A ±J spin glass on the diamond lattice, repeating every 24 sites

The infinite diamond lattice has sites (0,0,0), (1,1,1), repeated with periods (2,2,0), (2,0,2) and (0,2,2), with metric R² = x² + y² + z². Spins σ = ±1 have H = −Σ J σσ′, with bonds on the pairs at R² = 3. The couplings have periods (6,6,0), (4,0,4) and (0,4,4). A cell's sites are a (0,0,0), b (2,2,0), c (4,4,0), d (1,1,1), e (3,3,1), f (5,5,1), g (2,0,2), h (0,2,2), i (4,2,2), j (2,4,2), k (6,4,2), l (4,6,2), m (3,1,3), n (1,3,3), o (5,3,3), p (3,5,3), q (7,5,3), r (5,7,3), s (2,2,4), t (4,4,4), u (6,6,4), v (3,3,5), w (5,5,5), x (7,7,5). Two letters name a bond, which may cross into the next cell. Unless listed, J = 1.

Sample 1: J = −1 on ce, cr, ej, fk, jw, ru.
Sample 2: J = −1 on bp, gq, ns, pt, tw.
Sample 3: J = −1 on ad, am, bd, be, bp, ce, hn, jn, tv.
Sample 4: J = −1 on af, am, bd, bo, ce, cq, dg, fk, gm, gq, gv, hn, lx, ms, ns, sv, uw.

Bound each sample's ground-state energy per cell, E₀, over all configurations of the infinite lattice.

Per cell, E = −S + 2W, where S is the sum of the strengths |J|, and W is that sum over the broken (positive) terms. A loop with a negative product of J is frustrated: it must break a bond. If such loops are weighted so that those through each term add to at most its strength, their total weight is at most W. Those tried here repeat no letter, and loops must close in the infinite lattice.

Sample 1 has S = 48. Its shortest candidates have 6 terms (adgqkf, afcrhn, afkxsn, amiwjn, bdhnje, becqko, boiwjp, ceiwur, cejwuq, cfkxur, cqgvhr, cqkxlr, dgqurh, eimsnj, eiotpj, fkotpl, hnjwtv, hnsxur, jplxuw, lptwur), and the best weights give W ≥ 38/7. Allowing up to 8, 10 terms (56, 300 candidates) gives 35/6, 6.
The certificate puts weight 1 on cqkxlr, dgqurh, fkotpl, adbejnhvsm, afceiwuxsn, boimgvtwjp. So E₀ ≥ −48 + 2·6 = −36.
Setting σ = +1 on the whole cell breaks ce, cr, ej, fk, jw, ru, so W = 6 and E₀ = −36. The shortest loops proved 90% of W.

Sample 2 has S = 48. Its shortest candidates have 6 terms (adbpjn, adgqkf, adgvsn, afcqgm, afkxsn, becrlp, beiwtp, bejwto, boiwjp, bokxlp, cqgvhr, dgmsnh, dgqurh, eimsnj, eiotpj, fkotpl, gmiwtv, gmsxuq, gqkxsv, hnjwtv, hnsxur, kotwuq), and the best weights give W ≥ 5.
The certificate puts weight 1 on adgvsn, afcqgm, bokxlp, eiotpj, hnjwtv. So E₀ ≥ −48 + 2·5 = −38.
Setting σ = +1 on the whole cell breaks bp, gq, ns, pt, tw, so W = 5 and E₀ = −38. A ground state can break terms with spare strength only at zero density, and here these are bd, be, ce, cr, dh, fk, fl, hr, im, iw, kq, lr, ms, qu, ru, sx, uw, ux.

Sample 3 has S = 48. Its shortest candidates have 6 terms (adboim, adgqkf, adgvsn, adhrlf, afcqgm, afcrhn, aflxsm, bdgvtp, becrlp, bejwto, boiwjp, bokxlp, ceiokf, ceiwur, cejplf, cejwuq, dgmsnh, eimsnj, gmiwtv, hnjwtv, hnsxur, imsvto), and the best weights give W ≥ 5.
The certificate puts weight 1 on adgqkf, bokxlp, cejwuq, gmiwtv, hnsxur. So E₀ ≥ −48 + 2·5 = −38.
Setting σ = +1 only on a, b, n breaks af, bo, ce, ns, tv, so W = 5 and E₀ = −38. Strength is spare on am, an, bd, be, cf, cr, dh, ei, fl, hv, io, jn, jp, lr, ms, ot, pt, sv.

Sample 4 has S = 48. Its shortest candidates have 6 terms (adboim, adbpjn, adhrlf, adhvsm, afcqgm, afkxsn, amiwjn, bdgmie, bdgvtp, becqko, becrlp, bejwto, boiwjp, cejplf, cejwuq, cfkxur, cqgvhr, dgmsnh, fkotpl, fkqurl, gmsxuq, gqkxsv, hnjwtv, iokxuw, kotwuq, lptwur), and the best weights give W ≥ 7.
The certificate puts weight 1/2 on adhvsm, adhrlf, amiwjn, afkxsn, becqko, boiwjp, bdgvtp, bdgmie, cfkxur, cqgvhr, cejplf, gmsxuq, kotwuq, lptwur. So E₀ ≥ −48 + 2·7 = −34.
Setting σ = −1 only on c, f, g, h, k, l, q, r, s, u, x, and reversing all spins with each step of (4,0,4), breaks bd, dh, fk, gq, jw, ko, lp, so W = 7 and E₀ = −34. Strength is spare on ei, ej, hn, io, jn, lx, ns, ot, sv, tv.

All this took 1 s.